Glauber dynamics of the hard-core gas on the square lattice with diagonals

Every site of the square lattice with diagonals (each site has 4 axial bonds and 4 diagonal bonds) has a particle (●) or none (○). A configuration's weight has a factor 0 per bond with both ends occupied and 1/3 per particle. At rate 1 each site is redrawn given the rest. Bound the generator's least nonzero decay rate Δ, for all large periodic systems whose sides are multiples of 6 cells.

All bounds and ranges are rounded outwards (lower limits down, upper ones up). The percentage width comes from the printed bounds.

Dobrushin's bound. A one-site difference between two coupled copies heals at rate 1. It spreads to a neighbour no faster than its influence, the total variation by which it changes that neighbour's law. So Δ ≥ 1 − Σ influence. Throughout, outside neighbours are treated as independent, even if shared or adjacent, which only adds cases. A site's law, as one neighbour (the partner) changes, with one row for each value of its odds:
other neighbours | odds ●:○ without the partner | P(●) if the partner is ●, ○ | influence
axial bond:
axial ●●●, diagonal ●●●● | 0:1 | 0, 0 | 0
axial ○○○, diagonal ○○○○ | 1:3 | 0, 1/4 | 1/4
diagonal bond:
axial ●●●●, diagonal ●●● | 0:1 | 0, 0 | 0
axial ○○○○, diagonal ○○○ | 1:3 | 0, 1/4 | 1/4
Here 1 − (4·1/4 + 4·1/4) is −1, so it fails.

Pairs. Minus the generator is a sum H of projectors hₓ = 1 − (conditional average over site x), which commute unless adjacent, so H² ≥ H + Σ{h,h′} over bonds. Also {h,h′} ≥ −c(h + h′), with c the two sites' maximal correlation given the rest. The largest distinct values:
bond | their odds without each other | joint weights | c²
axial | 1:3, 1:3 | [[0,1], [1,3]] | 1²/(1·4·1·4) = 1/16
diagonal | 1:3, 1:3 | [[0,1], [1,3]] | 1²/(1·4·1·4) = 1/16
So the largest c on each bond equals the largest influence, and this gains nothing on Dobrushin.

Clusters. A semidefinite program shares the products in H² among the bonds and the connected sets of k sites, so that each set's Σb{h,h′} + Σah is ≥ 0 for every boundary. Then Δ ≥ 1 − Σa, summed over the sets that contain a site.
k | shapes | boundary cases | Δ ≥ (each a constant) | Δ ≥ (each a depends on the neighbours) | unknowns in the latter | seconds
2 | 2 | 4 | fails (≈ −1.0) | fails (≈ −1.0) | 2 | 0.01
3 | 4 | 26 | fails (≈ −0.12) | fails (≈ −0.12) | 20 | 0.03
4 | 15 | 159 | 0.116 | 0.116 | 103 | 0.1
Without the positive products of non-neighbours, k = 4 gives 0.0267.

Upper bound. Δ ≤ ⟨H²⟩/⟨H⟩ for any test function. Take Σεₓuₓ, with u = 1, 0 on ●, ○ and ε having phases in multiples of π/3 whose differences have mean cosine 0 on axial bonds and −1 on diagonal bonds (averaging over the pattern's symmetric images gives every such bond that mean). With dₓ = hₓuₓ, the ratio is 1 + 2Σ_bonds Re(ε*ε′)⟨dd′⟩/Σ_sites |ε|²⟨d²⟩. Each average lies between its extremes over all boundary conditions of a surrounding patch:
patch | ⟨d²⟩ | ⟨dd′⟩ axial | ⟨dd′⟩ diagonal | Δ ≤
14 sites (0.07 s) | 0.041 to 0.188 | 0.0059 to 0.0376 | 0.0042 to 0.0376 | 0.911
20 sites (1 s) | 0.041 to 0.135 | 0.0059 to 0.0343 | 0.0042 to 0.0289 | 0.876
Per cell, the last is 1 + (−4·0.0042)/(0.135). So 0.116 ≤ Δ ≤ 0.876, a width of 87% of the upper bound.